A sum of squares for free fermions on a graph of five sites and five bonds

The c are fermion operators, and n = c†c. There are N particles. Enclose the lowest eigenvalue E₀ of
  (a) H = n₃ − (c†₁c₂ + c†₂c₃ + c†₂c₄ + c†₃c₄ + c†₄c₅ + h.c.); N = 2
  (b) H = −2n₃ − (c†₁c₂ − 2c†₂c₃ + c†₂c₄ − 2c†₃c₄ + c†₄c₅ + h.c.); N = 3

Bounds are rounded outwards (lower ones down, upper ones up). Unless stated otherwise, percentages come from the rounded numbers as printed.

(a) The aim is to write the energy as a constant plus squares A†A, whose means cannot be negative. H is unchanged by complex conjugation and the site permutation (1 5)(2 4). Average the ground state over the group that these generate, and write ≃ between operators that then have equal means. Then H ≃ n₃ − 4c†₁c₂ − 4c†₂c₃ − 2c†₂c₄. Take
  A₁ = 6c₁ − 8c₂ + 3c₃ + 3c₄
    A₁†A₁ = 36n₁ + 64n₂ + 9n₃ + 9n₄ − (48c†₁c₂ − 18c†₁c₃ − 18c†₁c₄ + 24c†₂c₃ + 24c†₂c₄ − 9c†₃c₄ + h.c.) ≃ 36n₁ + 73n₂ + 9n₃ − 96c†₁c₂ + 36c†₁c₃ + 36c†₁c₄ − 30c†₂c₃ − 48c†₂c₄
  A₂ = c₂ − 3c₃ + c₄
    A₂†A₂ = n₂ + 9n₃ + n₄ − (3c†₂c₃ − c†₂c₄ + 3c†₃c₄ + h.c.) ≃ 2n₂ + 9n₃ − 12c†₂c₃ + 2c†₂c₄
  A₃ = 6c†₁ + 9c†₂ + 4c†₃ + 4c†₄
    A₃†A₃ = 149 − 36n₁ − 81n₂ − 16n₃ − 16n₄ − (54c†₁c₂ + 24c†₁c₃ + 24c†₁c₄ + 36c†₂c₃ + 36c†₂c₄ + 16c†₃c₄ + h.c.) ≃ 149 − 36n₁ − 97n₂ − 16n₃ − 108c†₁c₂ − 48c†₁c₃ − 48c†₁c₄ − 104c†₂c₃ − 72c†₂c₄
  (Σn − 2) ≃ −2 + 2n₁ + 2n₂ + n₃, whose mean is 0
Let W = 4A₁†A₁ + 24A₂†A₂ + 3A₃†A₃ − 24(Σn − 2), and compare it with the energy term by term:
operator | coefficient in W | in 180H
c†₁c₂ | 4·(−96) + 3·(−108) = −708 | −720
c†₂c₃ | 4·(−30) + 24·(−12) + 3·(−104) = −720 | −720
c†₂c₄ | 4·(−48) + 24·2 + 3·(−72) = −360 | −360
n₃ | 4·9 + 24·9 + 3·(−16) − 24 = 180 | 180
n₁ | 4·36 + 3·(−36) − 24·2 = −12 | 0
c†₁c₃ | 4·36 + 3·(−48) = 0 | 0
c†₁c₄ | 4·36 + 3·(−48) = 0 | 0
n₂ | 4·73 + 24·2 + 3·(−97) − 24·2 = 1 | 0
1 | 3·149 − 24·(−2) = 495 | 0
So 180H ≃ W − 495 + 12n₁ − n₂ − 12c†₁c₂. As ⟨W⟩ ≥ 0 and products of n's have means in [0, 1] and the other terms in [−½, ½], E₀ ≥ (−495 − 1 − 6)/180 = −251/90 ≥ −2.7889.

For an upper bound, take the state (unnormalized; a ket lists its sites' occupations, and its own creation operators stand in the order of those sites):
  2|11000⟩ + 2|10100⟩ + 4|10010⟩ + 3|10001⟩ + |01100⟩ + 4|01010⟩ + 4|01001⟩ + |00110⟩ + 2|00101⟩ + 2|00011⟩ on sites 1, 2, 3, 4 and 5, with ⟨c†₁c₂⟩ = ⟨c†₄c₅⟩ = 2/5, ⟨c†₂c₃⟩ = ⟨c†₃c₄⟩ = 16/75, ⟨c†₂c₄⟩ = 1/5, ⟨n₃⟩ = 2/15
This gives −4·(2/5) − 4·(16/75) − 2·(1/5) = −214/75 from the hopping and 2/15 from the site terms. So ⟨H⟩ = −2.72.

Hence −2.7889 ≤ E₀ ≤ −2.72, a gap of 2.4% of the energy that the trial state gains by hopping (2.853). Numerically (uncertified) E₀ ≈ −2.7329, so the lower bound has 81% of the slack. Of the unrounded lower bound's slack in the ground state, in shares rounded to add up, the squares in turn hold 10%, under 1%, 19%, and the leftover terms 71%.

(b) Average as before. Then H ≃ −2n₃ − 4c†₁c₂ + 8c†₂c₃ − 2c†₂c₄. Take
  A₁ = 5c†₁ + 3c†₂
    A₁†A₁ = 34 − 25n₁ − 9n₂ − (15c†₁c₂ + h.c.) ≃ 34 − 25n₁ − 9n₂ − 30c†₁c₂
  A₂ = 5c†₂ − 9c†₃ + 5c†₄
    A₂†A₂ = 131 − 25n₂ − 81n₃ − 25n₄ + (45c†₂c₃ − 25c†₂c₄ + 45c†₃c₄ + h.c.) ≃ 131 − 50n₂ − 81n₃ + 180c†₂c₃ − 50c†₂c₄
  (Σn − 3) ≃ −3 + 2n₁ + 2n₂ + n₃, whose mean is 0
Let W = 6A₁†A₁ + 2A₂†A₂ + 75(Σn − 3):
operator | in W | in 45H
c†₁c₂ | 6·(−30) = −180 | −180
c†₂c₃ | 2·180 = 360 | 360
c†₂c₄ | 2·(−50) = −100 | −90
n₃ | 2·(−81) + 75 = −87 | −90
n₁ | 6·(−25) + 75·2 = 0 | 0
n₂ | 6·(−9) + 2·(−50) + 75·2 = −4 | 0
1 | 6·34 + 2·131 + 75·(−3) = 241 | 0
So 45H ≃ W − 241 + 4n₂ − 3n₃ + 10c†₂c₄. Thus E₀ ≥ (−241 − 3 − 5)/45 = −83/15 ≥ −5.5334.

For an upper bound, take the state:
  2|11010⟩ + 3|11001⟩ − 4|10110⟩ − 6|10101⟩ + 3|10011⟩ − 2|01110⟩ − 4|01101⟩ + 2|01011⟩ on sites 1, 2, 3, 4 and 5, with ⟨c†₁c₂⟩ = ⟨c†₄c₅⟩ = 19/49, ⟨c†₂c₃⟩ = ⟨c†₃c₄⟩ = −13/49, ⟨c†₂c₄⟩ = 9/98, ⟨n₃⟩ = 36/49
This gives −4·(19/49) + 8·(−13/49) − 2·(9/98) = −27/7 from the hopping and −2·(36/49) = −72/49 from the site terms. So ⟨H⟩ = −261/49 ≤ −5.3265.

Hence −5.5334 ≤ E₀ ≤ −5.3265, a gap of 5.4% of the energy that the trial state gains by hopping (3.857). Numerically E₀ ≈ −5.3443, so the lower bound has 91% of the slack. The squares hold under 1%, 1%, and the leftover terms 99%.